Effective mass along ∇x from the ground state's density, in a rectangular lattice with plane group pg

In the infinite continuum, H = −∇² + (∇²√ρ)/√ρ has ground state √ρ, where

ρ = 1 − 0.2 C₁ + 0.4 C₂ − 0.4 C₃
C₁ = sin x sin y
C₂ = sin x cos y
C₃ = cos x cos 2y

The coordinates are the phases of the reciprocal basis vectors, in which ∇² = ∂x² + 0.75∂y². For small k along ∇x the lowest band is φ|k|². Bound φ = m/m*, which is also a mean-field condensate's superfluid fraction at this density.

Bounds are rounded outwards (lower ones down, upper ones up). Percentages come from the printed numbers.

For periodic u, the state √ρ exp(iκ(x + u)) has energy κ²J, where J = ⟨ρ|∇(x + u)|²⟩ is a mean over the cell. The best u is exact to order κ², so φ = min J. Subdividing the cell proves 0.42 ≤ ρ ≤ 1.58, so φ ≥ 0.42. By Cauchy–Schwarz, any conserved current also gives a lower bound. A uniform one gives φ ≥ 1/⟨1/ρ⟩ ≥ 0.90, and straight streamlines (Leggett) the mean of each line's harmonic mean, φ ≥ 0.90. At fixed x, ρ averages to 1, so no u(x) improves on φ ≤ 1.

Any u has a residual r = ∇·ρ∇(x + u), and correcting it would lower J by exactly ⟨r (−∇·ρ∇)⁻¹ r⟩. Replacing ρ there by its extremes puts the minimum between J − R/0.42 and J − R/1.58, where R = ⟨r (−∇²)⁻¹ r⟩. These 15 waves are needed, with −∇²f = tf:

wave | t | mean square
f₁ = cos x cos y | 1.75 | 1/4
f₂ = cos x sin y | 1.75 | 1/4
f₃ = sin x cos 2y | 4 | 1/4
f₄ = cos y | 0.75 | 1/2
f₅ = sin y | 0.75 | 1/2
f₆ = sin 2x | 4 | 1/2
f₇ = cos 2x cos y | 4.75 | 1/4
f₈ = cos 2x sin y | 4.75 | 1/4
f₉ = cos 3y | 6.75 | 1/2
f₁₀ = sin 3y | 6.75 | 1/2
f₁₁ = sin 2x sin 2y | 7 | 1/4
f₁₂ = sin 2x cos 2y | 7 | 1/4
f₁₃ = cos 2x cos 3y | 10.75 | 1/4
f₁₄ = cos 2x sin 3y | 10.75 | 1/4
f₁₅ = sin 2x cos 4y | 16 | 1/4

∇x·∇C₁ = f₂, ∇x·∇C₂ = f₁ and ∇x·∇C₃ = −f₃. So u = 0 has r = 0.4 f₁ − 0.2 f₂ + 0.4 f₃ and R = 0.4²×(1/4)/1.75 + 0.2²×(1/4)/1.75 + 0.4²×(1/4)/4 ≈ 0.03857, giving 0.908 ≤ φ ≤ 0.976. Next vary u in f₁, f₂ and f₃.

−∇·(C₁∇f₁) = (7/8) f₁₁
−∇·(C₂∇f₁) = (1/2) f₆ + (7/8) f₁₂
−∇·(C₃∇f₁) = −(3/16) f₄ + (5/16) f₇ + (9/16) f₉ + (17/16) f₁₃
−∇·(C₁∇f₂) = (1/2) f₆ − (7/8) f₁₂
−∇·(C₂∇f₂) = (7/8) f₁₁
−∇·(C₃∇f₂) = (3/16) f₅ − (5/16) f₈ + (9/16) f₁₀ + (17/16) f₁₄
−∇·(C₁∇f₃) = −(3/8) f₅ + (7/8) f₈ + (9/8) f₁₀ − (13/8) f₁₄
−∇·(C₂∇f₃) = (3/8) f₄ − (7/8) f₇ + (9/8) f₉ − (13/8) f₁₃
−∇·(C₃∇f₃) = (1/2) f₆ + 2 f₁₅

With coefficients c₁, c₂ and c₃, J = 1 − 0.2 c₁ + 0.1 c₂ − 0.2 c₃ + 0.4375 c₁² + 0.4375 c₂² + c₃². Near its minimum, u = 0.23 f₁ − 0.11 f₂ + 0.1 f₃ has J ≈ 0.96144 and
r = −0.0025 f₁ − 0.0075 f₂ − 0.03225 f₄ − 0.01575 f₅ − 0.037 f₆ + 0.06375 f₇ + 0.03125 f₈ + 0.00675 f₉ − 0.00225 f₁₀ + 0.07875 f₁₁ − 0.06125 f₁₂ + 0.16275 f₁₃ − 0.07925 f₁₄ + 0.08 f₁₅.
Then R ≈ 0.00253 (its largest parts being 27% from f₄, 24% from f₁₃ and 8.8% from f₁₁), so 0.9554 ≤ φ ≤ 0.9599. The best u has the symmetry of ∇x·∇ρ, and all such waves up to a cutoff give:

symmetrized waves in u | J ≤ | φ ≥ | φ ≤ | width/(1 − φ) | time
8 with t ≤ 4 | 0.9604 | 0.9565 | 0.9594 | 7.0% | 1 ms
19 with t ≤ 9.75 | 0.9597 | 0.9573 | 0.9591 | 4.3% | 0.8 ms
44 with t ≤ 22.75 | 0.958595 | 0.958537 | 0.958580 | 0.10% | 1 ms
97 with t ≤ 52 | 0.95856684 | 0.95856563 | 0.95856652 | 0.0021% | 2 ms

So 1.04322441 ≤ m*/m ≤ 1.04322539. Second order in ρ − 1 gives 1 − 0.03857, which is provably too high, by about 6.9% of 1 − φ. Along ∇y, φ lies in [0.9457, 0.9458], so that direction is heavier.

Changing the modulation gives:

ρ | second order | certified φ
1 − 0.1 C₁ + 0.2 C₂ − 0.2 C₃ | 0.9904 | [0.9901, 0.9902]
1 + 0.4 C₂ − 0.4 C₃ | 0.9671 | [0.9650, 0.9651]
1 − 0.2 C₁ − 0.4 C₃ | 0.9843 | [0.9837, 0.9838]
1 − 0.2 C₁ + 0.4 C₂ | 0.9714 | [0.9706, 0.9707]